Temple and Lehmann bounds for a Coulomb potential with an exponential core in the d wave

In the continuum in three dimensions, H = −½∇² + V(r) in atomic units, with V(r) = −1/r + 10e^(−0.5r). Bound the lowest level E with ℓ = 2, using N-term polynomials in r times r³ e^(−0.125r) or in r² times r³ e^(−0.0035r²) as reduced radial functions. Errors are relative to the binding energy.

Bounds are rounded outwards (lower ones down, upper ones up), and Temple's parameter ρ is rounded down. Errors and the gap come from the printed numbers.

Temple's bound, E ≥ ⟨H⟩ − σ²/(ρ − ⟨H⟩) with σ² = ⟨H²⟩ − ⟨H⟩², follows from (H − E)(H − ρ) ≥ 0. It needs a ρ above ⟨H⟩ and no higher than the rest of this sector's spectrum. Interval arithmetic shows V + 3/r² ≥ −0.01718 + 0.005974155/sinh²(0.045r) − 0.064546875 sech²(0.045r). That Pöschl–Teller potential, a constant plus ½[α²s(s − 1)/sinh²(αr) − α²b(b + 1) sech²(αr)] with α = 0.045, s = 2.98 and b = 7.5, adds ½[−α²(b − s − 2n)²] to that constant for n nodes. It therefore has its second level at −0.01718 + ½[−(0.045·2.52)²] ≈ −0.02361, so take ρ = −0.0237. For reference, node counting gives −0.0343677 < E < −0.0343676. The tables give the N-term Ritz upper bound, that state's variance and Temple bound, and Lehmann's lower bound. Brackets give errors from the middle of the node count's interval.

For u = r³ e^(−0.125r), Hu/u = −0.625/r − 0.0078125 + 10e^(−0.5r). ⟨1/r⟩ = 1/24 ≈ 0.0416667 and ⟨e^(−0.5r)⟩ = 1/2187 ≈ 0.000457247, so ⟨H⟩ ≈ −0.0292817. The square is 0.390625/r² + 0.009765625/r + 0.00006103515625 − 12.5e^(−0.5r)/r − 0.15625e^(−0.5r) + 100e^(−r), so ⟨H²⟩ ≈ 0.000813802 + 0.000406901 + 0.000061035 − 0.000714449 − 0.000071445 + 0.001280000 ≈ 0.0017758 and σ² ≈ 0.0009184. Temple subtracts 0.0009184/0.005582 ≈ 0.1645.
With u normalized and ru added, the matrices of 1, H and H² are S ≈ [[1, 28], [28, 896]], H ≈ [[−0.0292817, −0.801074], [−0.801074, −23.5448]] and G ≈ [[0.00177584, 0.0280442], [0.0280442, 0.682714]]. From the unrounded entries, Ritz's equation is λ² + 0.0439380λ + 0.000426003 ≈ 0. Lehmann's bound, the best Temple bound in the span, is the root below ρ of det(G − ρH − λ(H − ρS)), here λ² − 0.117193λ − 0.00879738 ≈ 0.
N | Ritz | its σ² | its Temple bound | Lehmann
1 | −0.02928 (15%) | 0.000918 | −0.194 (464%) | −0.194 (464%)
2 | −0.02949 (14%) | 0.00143 | −0.277 (706%) | −0.0520 (51%)
3 | −0.03106 (9.6%) | 0.000395 | −0.0848 (147%) | −0.0385 (12%)
4 | −0.0328 (4.6%) | 0.0000942 | −0.0432 (26%) | −0.0383 (11%)
6 | −0.03394 (1.2%) | 0.000342 | −0.0674 (96%) | −0.0367 (6.8%)
8 | −0.03401 (1.0%) | 0.0002035 | −0.0538 (57%) | −0.0357 (3.9%)
At N = 8 (80 ms), the Ritz state's innermost 1% of probability carries 95% of σ², and its outermost 1% carries 1%.

For u = r³ e^(−0.0035r²), Hu/u = −1/r + 0.0245 − 0.0000245r² + 10e^(−0.5r). ⟨1/r⟩ = 4√70/(375√π) ≈ 0.05035039, ⟨r²⟩ = 500 and ⟨e^(−0.5r)⟩ ≈ 0.0005119646, so ⟨H⟩ ≈ −0.0329807. The square is 1/r² − 0.049/r + 0.00060025 + 0.000049r − 0.0000012005r² + 0.00000000060025r⁴ − 20e^(−0.5r)/r + 0.49e^(−0.5r) − 0.00049r²e^(−0.5r) + 100e^(−r), so ⟨H²⟩ ≈ 0.00280000 − 0.00246717 + 0.00060025 + 0.00105736 − 0.00060025 + 0.00019294 − 0.00110496 + 0.00025086 − 0.00003105 + 0.00087359 ≈ 0.00157157 and σ² ≈ 0.0004838. Temple subtracts 0.0004838/0.009281 ≈ 0.05213.
Adding r²u gives S ≈ [[1, 500], [500, 321429]], H ≈ [[−0.0329807, −16.5701], [−16.5701, −9528.21]] and G ≈ [[0.00157157, 0.56909], [0.56909, 299.779]]. From the unrounded entries, Ritz's equation is λ² + 0.0498276λ + 0.000555533 ≈ 0. Lehmann's is λ² − 0.116589λ − 0.00600379 ≈ 0.
N | Ritz | its σ² | its Temple bound | Lehmann
1 | −0.03298 (4.0%) | 0.000484 | −0.0852 (148%) | −0.0852 (148%)
2 | −0.03298 (4.0%) | 0.0004536 | −0.0819 (138%) | −0.0387 (13%)
3 | −0.03305 (3.8%) | 0.000377 | −0.0734 (114%) | −0.0387 (13%)
4 | −0.03343 (2.7%) | 0.000226 | −0.0567 (65%) | −0.0367 (6.8%)
6 | −0.03399 (1.1%) | 0.0000712 | −0.0410 (19%) | −0.0359 (4.5%)
8 | −0.03425 (0.34%) | 0.0000184 | −0.0360 (4.7%) | −0.03527 (2.6%)
At N = 8 (2.4 s), the Ritz state's innermost 1% of probability carries 47% of σ², and its outermost 1% carries 8%. The node count's ρ = −0.0211 would take Lehmann's bound to −0.034452 (0.25%).

With ρ = −0.0237, the tables give at best −0.03527 ≤ E ≤ −0.03425, a gap of 3.0%.